The anatomy of a DQG certificate for silirene (C₂H₄Si), (8e, 8o)

The model geometry is C2v, with these bond lengths in Å: C1–C2 1.34; each Si–C 1.82; C1–H1, C2–H2 1.09; Si–H3, Si–H4 1.49. Angles: H3–Si–C1 122°, H1–C1–Si 155°. Dihedrals: C2–Si–C1–H1 180°, H3–Si–C1–C2 about 104°. H is the Coulomb Hamiltonian of 8 electrons in the 8 natural orbitals of a ¹A₁ CASSCF/def2-SVP solution, with 11 inner orbitals (6 a₁, 2 b₁, 3 b₂) kept full. This finite model is defined by its integrals in double precision, and its lower bounds say nothing about the continuum.

Orbitals (C2v labels; main atomic weights):
1 (a₁): σ(C–C, C–H); C 2s 39%, C 2p 37%
2 (b₂): σ(C–H); H1/H2 1s 45%, C 2p 35%
3 (a₁): σ(C1–C2); C 2p 79%, H1/H2 1s 19%
4 (b₁): mixed; C 2p 94%
5 (a₂): mixed; C 2p 100%
6 (b₂): σ*(C–C, C–H); C 2s 46%, C 2p 32%
7 (a₁): σ*(C–H); H1/H2 1s 55%, C 2s 21%
8 (b₂): σ*(C–C, C–H); C 2p 58%, H1/H2 1s 32%

The determinant Φ with occupations |22220000⟩ lies at −366.7619 hartree. E is H's lowest singlet eigenvalue, in millihartree (mEh) from there, and −E will be called the correlation energy. Which spin and symmetry blocks of the D, Q and G conditions carry the lower bound, and which squares hold its slack?

Energy bounds are rounded outwards (lower ones down, upper ones up). The gaps and percentages that follow come from the printed numbers, except the channels' shares in Φ and Ψ, which are rounded to add up to 100%.

⟨H⟩ is linear in the one- and two-electron density matrices (the moments), so its minimum under conditions that every state obeys is a lower bound, here certified in interval arithmetic. The minimizing moments are called the optimum. With annihilators a, occupations n = a†a and their total N, ⟨B†B⟩ ≥ 0 for any linear combination B of monomials aa (D), a†a† (Q) or a†a (G). For aaa (T1) or a†aa (T2), the three-electron terms cancel in ⟨B†B + BB†⟩ ≥ 0. T2′ is ⟨B†B + CC†⟩ ≥ 0, where C is of type a†aa and B adds single annihilators to it. The moments are spin-invariant, and obey the sum rules ⟨X(N − 8)⟩ = ⟨XS_z⟩ = 0 for X = 1 or a†a. So the 8 electrons form 10 singlet and 18 triplet pairs, as do the 8 holes. The singlet operators are P(p,q) = (a_p↑a_q↓ + a_q↑a_p↓)/√2, P(p,p) = a_p↑a_p↓ and C(p,q) = (a†_p↑a_q↑ + a†_p↓a_q↓)/√2, and the triplets are represented by R(p,q) = a_p↑a_q↑ and M(p,q) = a†_p↑a_q↓. Each condition thus splits into a singlet and a triplet channel, which are matrices with a row for each operator.

Full CI (480 ¹A₁ functions) gives a state Ψ with the leading weights |22220000⟩ 0.943, |22202000⟩ 0.023, |12211100⟩ 0.0045, |22111001⟩ 0.0038, |21120011⟩ 0.0031, |22111100⟩ 0.0029 and occupations 1.983, 1.981, 1.979, 1.940, 0.061, 0.022, 0.019, 0.016. Ψ proves E ≤ −91.659 and is numerically exact, so a lower bound's gap to that is its own slack. DQG gives E ≥ −100.65 in 0.2 s, a gap of 8.991 mEh, or 9.8% of the correlation energy.

The multipliers found write H − L = Σ w B†B, with L the bound and w ≥ 0 in mEh, up to the sum rules and the spin average. So in Φ the squares add up to −L = 100.65 mEh. These are the largest, with the leading terms of each normalized B (all such details are uncertified).
block | terms of B that annihilate Φ | its other terms | w | ⟨B†B⟩ in Φ | product
G singlet B₂ | 0.35 C(7,8) + 0.34 C(3,6) − 0.34 C(4,5) + … | −0.11 C(5,4) − 0.05 C(8,3) − 0.05 C(6,1) + 0.04 C(6,3) − 0.02 C(7,2) | 1684 | 0.019 | 32.0
G singlet B₂ | 0.54 C(2,7) + 0.48 C(3,8) + 0.46 C(1,6) + … | 0.08 C(5,4) + 0.06 C(8,3) + 0.06 C(6,1) + 0.06 C(7,2) − 0.02 C(6,3) + … | 1009 | 0.017 | 17.2
G singlet A₁ | 0.41 C(2,8) + 0.40 C(3,7) + 0.39 C(2,6) + … | 0.19 C(2,2) − 0.10 C(4,4) − 0.08 C(3,3) + 0.05 C(7,3) + 0.05 C(6,2) + … | 1098 | 0.0079 | 8.67
G triplet B₂ | 0.42 M(1,6) + 0.37 M(3,8) + 0.31 M(1,2) + … | −0.08 M(5,4) − 0.05 M(6,1) − 0.04 M(7,2) − 0.03 M(8,3) + 0.01 M(6,3) | 606 | 0.011 | 6.67
That is 64% of the sum.

In Ψ they add up to the gap, and the bound would be exact if every B annihilated Ψ. These are the largest there.
block | terms of B that annihilate Φ | its other terms | w | ⟨B†B⟩ in Ψ | product
G singlet B₂ | 0.35 C(7,8) + 0.34 C(3,6) − 0.34 C(4,5) + … | −0.11 C(5,4) − 0.05 C(8,3) − 0.05 C(6,1) + 0.04 C(6,3) − 0.02 C(7,2) | 1684 | 0.00043 | 0.724
G singlet B₁ | 0.60 C(3,4) − 0.45 C(5,8) + 0.39 C(1,4) + … | −0.01 C(7,4) − 0.01 C(5,2) | 135 | 0.0045 | 0.608
G triplet A₁ | 0.42 M(6,8) + 0.36 M(1,3) + 0.31 M(8,6) + … | 0.03 M(7,3) + 0.02 M(8,2) + 0.02 M(6,2) + 0.02 M(7,1) | 551 | 0.0011 | 0.606
G singlet A₂ | 0.66 C(5,7) − 0.57 C(2,4) + 0.42 C(4,2) + … | none above 0.01 | 122 | 0.0047 | 0.573
That is 28% of the sum.

Each channel's share of those two sums, over all its squares before rounding, and the bound without it:
channel | rows | in Φ | in Ψ | E ≥ without it | factor on the gap
D singlet | 36 | 6% | 5% | −104.48 | ×1.43
D triplet | 28 | < 1% | 3% | −101.02 | ×1.04
Q singlet | 36 | 9% | 8% | −104.55 | ×1.43
Q triplet | 28 | < 1% | 2% | −100.87 | ×1.02
G singlet | 64 | 68% | 63% | −595 | ×56.0
G triplet | 64 | 17% | 19% | −111.23 | ×2.18

Without the G singlet, the optimum violates G, for example on orbitals 4, 5 [mixed], 7 [σ*(C–H)] and 8 [σ*(C–C, C–H)]. Take B₁ = a†₅↓a₄↓, B₂ = a†₄↑a₅↑ and B₃ = a†₇↓a₈↓.
rounded mean of | Ψ | optimum
B₁†B₁ = n₄↓(1−n₅↓) = n₄↓ − n₄↓n₅↓ | 0.968 | 0.798
B₂†B₂ = (1−n₄↑)n₅↑ = n₅↑ − n₄↑n₅↑ | 0.029 | 0.198
B₃†B₃ = (1−n₇↓)n₈↓ = n₈↓ − n₇↓n₈↓ | 0.008 | 0.052
B₁†B₂ = a†₄↓a₅↓a†₄↑a₅↑ = a†₄↑a†₄↓a₅↓a₅↑ | −0.150 | −0.397
B₁†B₃ = a†₄↓a₅↓a†₇↓a₈↓ = a†₄↓a†₇↓a₈↓a₅↓ | 0.000 | 0.148
B₂†B₃ = a†₅↑a₄↑a†₇↓a₈↓ = a†₅↑a†₇↓a₈↓a₄↑ | 0.000 | 0.130
For B = B₁ + B₂ − B₃, the last column gives ⟨B†B⟩ = 0.798 + 0.198 + 0.052 − 2×0.397 − 2×0.148 − 2×0.130 = −0.302, against 0.705 in Ψ.

Without the G triplet, the optimum violates G, for example on orbitals 2 [σ(C–H)], 4, 5 [mixed] and 7 [σ*(C–H)]. Take B₁ = a†₅↑a₄↓, B₂ = a†₄↑a₅↓ and B₃ = a†₂↑a₇↓.
rounded mean of | Ψ | optimum
B₁†B₁ = n₄↓(1−n₅↑) = n₄↓ − n₄↓n₅↑ | 0.964 | 0.961
B₂†B₂ = (1−n₄↑)n₅↓ = n₅↓ − n₄↑n₅↓ | 0.025 | 0.028
B₃†B₃ = (1−n₂↑)n₇↓ = n₇↓ − n₂↑n₇↓ | 0.005 | 0.009
B₁†B₂ = a†₄↓a₅↑a†₄↑a₅↓ = −a†₄↑a†₄↓a₅↓a₅↑ | 0.150 | 0.162
B₁†B₃ = a†₄↓a₅↑a†₂↑a₇↓ = −a†₂↑a†₄↓a₇↓a₅↑ | 0.018 | 0.066
B₂†B₃ = a†₅↓a₄↑a†₂↑a₇↓ = −a†₂↑a†₅↓a₇↓a₄↑ | 0.004 | 0.002
For B = B₁ − 4B₂ − 3B₃, the last column gives ⟨B†B⟩ = 0.961 + 16×0.028 + 9×0.009 − 8×0.162 − 6×0.066 + 24×0.002 = −0.154, against 0.197 in Ψ.

Without the Q singlet, the optimum violates Q, for example on orbitals 2 [σ(C–H)] and 4, 5 [mixed]. Take B₁ = a†₅↑a†₅↓, B₂ = a†₄↑a†₄↓ and B₃ = a†₂↑a†₂↓.
rounded mean of | Ψ | optimum
B₁†B₁ = (1−n₅↑)(1−n₅↓) = 1 − n₅↑ − n₅↓ + n₅↑n₅↓ | 0.963 | 0.961
B₂†B₂ = (1−n₄↑)(1−n₄↓) = 1 − n₄↑ − n₄↓ + n₄↑n₄↓ | 0.024 | 0.031
B₃†B₃ = (1−n₂↑)(1−n₂↓) = 1 − n₂↑ − n₂↓ + n₂↑n₂↓ | 0.004 | 0.008
B₁†B₂ = a₅↓a₅↑a†₄↑a†₄↓ = a†₄↑a†₄↓a₅↓a₅↑ | −0.150 | −0.159
B₁†B₃ = a₅↓a₅↑a†₂↑a†₂↓ = a†₂↑a†₂↓a₅↓a₅↑ | −0.016 | −0.062
B₂†B₃ = a₄↓a₄↑a†₂↑a†₂↓ = a†₂↑a†₂↓a₄↓a₄↑ | 0.003 | −0.008
For B = B₁ + 3B₂ + 3B₃, the last column gives ⟨B†B⟩ = 0.961 + 9×0.031 + 9×0.008 − 6×0.159 − 6×0.062 − 18×0.008 = −0.158, against 0.273 in Ψ.

Without the D singlet, the optimum violates D, for example on orbitals 4, 5 [mixed] and 8 [σ*(C–C, C–H)]. Take B₁ = a₄↓a₄↑, B₂ = a₅↓a₅↑ and B₃ = a₈↓a₈↑.
rounded mean of | Ψ | optimum
B₁†B₁ = n₄↑n₄↓ | 0.963 | 0.960
B₂†B₂ = n₅↑n₅↓ | 0.024 | 0.027
B₃†B₃ = n₈↑n₈↓ | 0.002 | 0.001
B₁†B₂ = a†₄↑a†₄↓a₅↓a₅↑ | −0.150 | −0.163
B₁†B₃ = a†₄↑a†₄↓a₈↓a₈↑ | −0.003 | −0.024
B₂†B₃ = a†₅↑a†₅↓a₈↓a₈↑ | 0.001 | −0.008
For B = B₁ + 4B₂ + 4B₃, the last column gives ⟨B†B⟩ = 0.960 + 16×0.027 + 16×0.001 − 8×0.163 − 8×0.024 − 32×0.008 = −0.344, against 0.187 in Ψ.

Without the D triplet, the optimum violates D, for example on orbitals 2 [σ(C–H)], 3 [σ(C1–C2)], 7 [σ*(C–H)] and 8 [σ*(C–C, C–H)]. Take B₁ = a₇↑a₂↑ and B₂ = a₈↑a₃↑.
rounded mean of | Ψ | optimum
B₁†B₁ = n₂↑n₇↑ | 0.0048 | 0.0046
B₂†B₂ = n₃↑n₈↑ | 0.0029 | 0.0007
B₁†B₂ = a†₂↑a†₇↑a₈↑a₃↑ | −0.0024 | −0.0024
In the last column the cross term's size exceeds the Cauchy–Schwarz limit √(0.0046×0.0007) = 0.0018. For B = B₁ + 2B₂, ⟨B†B⟩ = 0.0046 + 4×0.0007 − 4×0.0024 = −0.0022, against 0.0068 in Ψ.

Dropping a single symmetry block of G gives these lower bounds, and factors on the gap.
symmetry | rows | singlet | triplet
A₁ | 20 | −121.6 (×3.33) | −103.14 (×1.28)
A₂ | 12 | −104.89 (×1.47) | −100.65 (×1.00)
B₁ | 12 | −104.77 (×1.46) | −100.65 (×1.00)
B₂ | 20 | −589 (×55.3) | −110.49 (×2.09)

Adding three-index channels to DQG, one at a time:
added | rows | E ≥ | gap closed | seconds
T1 doublet | 168 | −94.05 | 73% | 0.4
T1 quartet | 56 | −99.54 | 12% | 0.3
T2′ doublet | 520 | −91.905 | 97% | 1.7
T2′ quartet | 224 | −94.35 | 70% | 0.5
all four | 968 | −91.902 | 97% | 2.3